The head of the 1 ← 0 band of ²⁰⁵Tl²⁸Si

For the ⁴Σ⁻ state of ²⁰⁵Tl²⁸Si, with electron spin ignored, let ρ = r/(2.675 Å) > 0 be the scaled bond length and z = 1 − 1/ρ. At rotational quantum number J, in cm⁻¹,

H_J = 0.0957(−d²/dρ² + J(J + 1)/ρ²) + V, V = 146700z² − 147000z³ − 88000z⁴ − 379000z⁵ + 5300000z⁶.

The constant B = 0.0957 belongs to the reduced mass 24.617 u. V was fitted to CCSD(T)/def2-TZVPP energies from 2.41 to 3.12 Å (rms error 0.7 cm⁻¹ about its unrounded minimum) and made to keep a single well outside that range; the rounded numbers define H_J.

Its eigenvalues are E(v, J), v = 0, 1, …. The R branch has lines R(J) = E(1, J + 1) − E(0, J). Find a J at which they stop rising and turn back, and prove it. All claims are about this model, not about experiment.

Bounds, including derived ones, are rounded outwards (lower ones down, upper ones up). Widths come from the rounded bounds, not all of which are printed.

An uncertified grid solution has rotational constants B₀ = 0.0954670 and B₁ = 0.0950001. With m = J + 1 the lines are then near 235.31 + 0.1904671m − 0.0004669m², highest at J ≈ 203.0. The centrifugal term −4Dm³, with D = 0.0957²/146700 = 6.24×10⁻⁸, moves this to 177.4, and the grid's own lines peak at J = 176. A proof needs opposite signs for

R(176) − R(175) = E(1, 177) − E(1, 176) − E(0, 176) + E(0, 175),
R(177) − R(176) = E(1, 178) − E(1, 177) − E(0, 177) + E(0, 176).

Upper bounds alone decide neither. Sharp lower bounds up to v = 1 need a rough one on v = 2. Sturm's theorem gives V ≥ 114600(z + 0.0038)² − 8 on z < 1. This Kratzer potential has the exact levels 114600·1.0038²·(1 − g/n²) − 8, with g = 114600/0.0957 = 1197492.16 and n = v + ½ + √(g + (J + ½)²). Hence E(2, 175) ≥ 3393.7 (n = 1110.783544), E(2, 176) ≥ 3425.7 (n = 1110.942336), E(2, 177) ≥ 3457.9 (n = 1111.102008) and E(2, 178) ≥ 3490.3 (n = 1111.262559).

At J = 177, the 2 functions ρ^(1208.7 + k) exp(−1180ρ), k = 0, 1, have Ritz values θ = 3064.041, 3284.606, rounded up. The residuals (H − θᵢ)φᵢ of the Ritz vectors have the Gram matrix

G ≈ [9.073, −1.569; −1.569, 34.96].

The distances to 3457.9 are d = 393.9, 173.3. Lehmann's lower bounds are the eigenvalues of the matrix form of Temple's formula,

θᵢδᵢⱼ − Gᵢⱼ/√(dᵢdⱼ) ≈ [3064.017, 0.006; 0.006, 3284.404],

namely E(0, 177) ≥ 3064.017 and E(1, 177) ≥ 3284.403.

The table's first two rows take their upper bounds from ρ^1208.7 to ρ^1209.7, times exp(−1180ρ), and each later row adds one power at either end. Widths of enclosures are relative to 2B = 0.1914, the spacing of lines near the band's origin. Bounds that are not printed are kept to 7 decimals. Lehmann's times leave out optimizing the Kratzer potential and the exponents.

lower bounds | width of E(0, 177) | width of E(1, 177) | R(176) − R(175) | R(177) − R(176) | time
Kratzer | 5430% | 14900% | [−39, 39] | [−39, 39] | 200 ms
Lehmann, 2 functions | 13% | 106% | [−0.25, 0.24] | [−0.23, 0.24] | 20 ms
Lehmann, 4 functions | 0.076% | 105% | [−0.20, 0.21] | [−0.21, 0.20] | 20 ms
Lehmann, 6 functions | 0.0036% | 0.054% | [0.00028, 0.00051] | [−0.00095, −0.00072] | 30 ms
Lehmann, 8 functions | 5.2×10⁻⁵% | 0.00084% | [0.0003941, 0.0003971] | [−0.0008397, −0.0008358] | 40 ms
Lehmann, 10 functions | 5.2×10⁻⁵% | 0.00010% | [0.0003955, 0.0003960] | [−0.0008378, −0.0008373] | 40 ms

Both signs are first decided with 6 functions. The last row gives

J | E(0, J) | E(1, J + 1) | R(J)
175 | [2999.3774738, 2999.3774739] | [3252.3109278, 3252.3109279] | [252.9334539, 252.9334541]
176 | [3031.6181321, 3031.6181322] | [3284.5519818, 3284.5519820] | [252.9338496, 252.9338499]
177 | [3064.0263179, 3064.0263180] | [3316.9593301, 3316.9593302] | [252.9330121, 252.9330123]

So the R branch of ²⁰⁵Tl²⁸Si turns back at J = 176, about 17.6 cm⁻¹ above the band's origin. The rigid estimate 203.0 is 27 lines too late, and the corrected one, 177.4, is 1 line too late.

Gaps and ratios use the printed bounds unless stated. Intermediate decimals and uncertified values are each rounded from full precision, but the formula for the lines and both estimates of J use the printed constants.